Lower bounds from smaller clusters, for a biexciton with hole masses 3 and 1 and electron mass 10

Four point charges move in continuous three-dimensional space, with H = Σ pᵢ²/2mᵢ + Σᵢ<ⱼ qᵢqⱼ/rᵢⱼ and ħ = 1. Particles 1 to 4 have charges −1, −1, +1, +1 and masses 10, 10, 3, 1. E is the bottom of the spectrum, at zero total momentum, with identical particles symmetric in space. Labels such as 13 name groups of particles. Bound E by splitting H.

Bounds are rounded outwards (lower ones down, upper ones up). Gaps, and percentages of them, come from the printed numbers.

If H is split into pieces, E is at least the sum of their ground energies. An attraction −g/r with kinetic energy νk²/2, where the momentum k is conjugate to the separation, has the ground energy −g²/(2ν). An isolated pair has ν = 1/mᵢ + 1/mⱼ:
attracting pairs | g | ν | energy alone
13, 23 | 1 | 13/30 | −15/13
14, 24 | 1 | 1.1 | −5/11

Drop the repulsions (12, 34) and divide each particle's kinetic energy equally among its attractions. Rounded down, the pairs get ν₁₃ = ν₂₃ = 0.2166; ν₁₄ = ν₂₄ = 0.55, so E ≥ −½[2 × 1/0.2166 + 2 × 1/0.55] ≥ −6.4350. Better, particle 1 gives all to 13; 2 gives all to 23; 3 gives 0.5 to 13 and 0.5 to 23; 4 gives 0.5 to 14 and 0.5 to 24. Then ν₁₃ = ν₂₃ = 4/15; ν₁₄ = ν₂₄ = 0.5, and E ≥ −½[2 × 1/(4/15) + 2 × 1/0.5] = −5.7500.

At zero total momentum p₁ can be eliminated, and any combination Σcₙpₙ with cⱼ − cᵢ = 1 (and c₁ = 0) is conjugate to the separation of i and j. A semidefinite program picks
k₁₃ = 0.501p₂ + p₃ + 0.309p₄, ν₁₃ = 0.34
k₁₄ = 0.154p₂ + 0.095p₃ + p₄, ν₁₄ = 0.614
k₂₃ = −0.501p₂ + 0.499p₃ − 0.192p₄, ν₂₃ = 0.34
k₂₄ = −0.154p₂ − 0.059p₃ + 0.846p₄, ν₂₄ = 0.614
To three decimals, Σνk² is 0.2p₂² + 0.432p₃² + 1.098p₄² + 0.2p₂·p₃ + 0.2p₂·p₄ + 0.2p₃·p₄, and twice the kinetic energy is 0.2p₂² + 0.433p₃² + 1.1p₄² + 0.2p₂·p₃ + 0.2p₂·p₄ + 0.2p₃·p₄. Unrounded, the latter minus the former is positive semidefinite. So E ≥ −½[2 × 1/0.34 + 2 × 1/0.614] ≥ −4.5699.

A triple can also keep part of a repulsion. Each takes a positive part of the kinetic form, which fixes its three ν (rounded here, with their shares of the isolated values; the rest of each is spent in triples that lack that pair). Its energy is at least inf (hφ)/φ for its Hamiltonian h and any φ > 0 (Barta). Here log φ is a polynomial of 255 terms in compactified distances, and Bernstein expansions verify the infimum. With optimized shares:
134 (and likewise 234): potential −0.34/r₁₃ − 0.57/r₁₄ + 0.5/r₃₄, with ν₁₃ = 0.1434 (33%), ν₁₄ = 0.3800 (35%), ν₃₄ = 0.1635 (12%). Its pair 14 alone would have −0.4275, and the triple is above −0.43103.
123: potential −0.66/r₁₃ − 0.66/r₂₃ + 0.78/r₁₂, with ν₁₃ = 0.2797 (65%), ν₂₃ = 0.2797 (65%), ν₁₂ = 0.0147 (7.4%). Its pair 13 alone would have −0.7787, and the triple is above −0.78378.
124: potential −0.43/r₁₄ − 0.43/r₂₄ + 0.22/r₁₂, with ν₁₄ = 0.5600 (51%), ν₂₄ = 0.5600 (51%), ν₁₂ < 0.0001. Its pair 14 alone would have −0.1651, and the triple is above −0.31135.
So E ≥ −2 × 0.43103 − 0.78378 − 0.31135 ≥ −1.9572.

Alternatively, keep all six forces. At each distance R of its nuclei, a hydrogen molecule's electrons lie above the clamped curve W(R), which includes 1/R and is bounded below separately. Let −ε(s) be the resulting lower bound on the nuclear motion sk²/2 + W, so that ε(0) = 1.1746. Reversing all charges, let 3 and 4 play the molecule's electrons, with an inverse mass of at least a = 0.3333, and keep only the relative motion of 1 and 2, whose inverse masses, rounded down, add up to ν = 0.2. Scaling gives s = ν/a ≥ 0.6, and E ≥ −ε/a = −1.0123/0.3333 ≥ −3.0373. Better, give a share θ of the whole potential to this molecule, with a = 0.3333, and the rest to a second, of opposite charges, in which 1 and 2 play the electrons, with inverse mass b = 0.09333. What is left lets the nuclei vibrate with s = (0.2 − 2b)/a ≥ 0.04 and (1.3333 − 2a)/b ≥ 7.1. So E ≥ −1.1181θ²/a − 1.0118(1 − θ)²/b, whose maximum, near θ = 0.764, is at least −2.5619. The value ε = 1.0118 isn't set by the well, but is all that is proved about W beyond R = 170.

From above, 200 correlated Gaussians give E ≤ −1.7002, in ball arithmetic. Relative to that energy:
pieces | E ≥ | gap | seconds
pairs, equal shares | −6.4350 | 278% | –
pairs, tuned shares | −5.7500 | 238% | –
pairs, mixed momenta | −4.5699 | 169% | 0.03
triples | −1.9572 | 15% | 86
one hydrogen molecule | −3.0373 | 79% | –
two hydrogen molecules | −2.5619 | 51% | –
Thus −1.9572 ≤ E ≤ −1.7002, from the row for triples. Triples close 91% of the gap that pairs leave.

The rest is uncertified. The triples' own trial energies add up to −1.9376, so up to about 7.6% of their gap comes from bounding them, and the rest from the splitting. With the repulsions dropped, the best triples would give about −4.40. In the Gaussian state the repulsion is 0.879 (12) and 0.653 (34), or 53% of the pairs' gap of 2.8697. Each triple's mean in that state exceeds its bound. The last column is the loss, relative to |E|, of the best splitting without that triple and its copies.
triple | mean | excess, over all copies | loss without it
134 (×2) | −0.34857 | 0.16492 | 39%
123 | −0.74824 | 0.03554 | 61%
124 | −0.25488 | 0.05647 | 11%

The relaxations' optimal ⟨1/r⟩, beside the Gaussian state's:
pairs | coupling | pairs' optimum | triples' optimum | Gaussians
12 | +1 | dropped | 0.68 | 0.879
13, 23 | −1 | 2.94 | 1.6 | 1.67
14, 24 | −1 | 1.63 | 0.88 | 0.799
34 | +1 | dropped | 0.37 | 0.653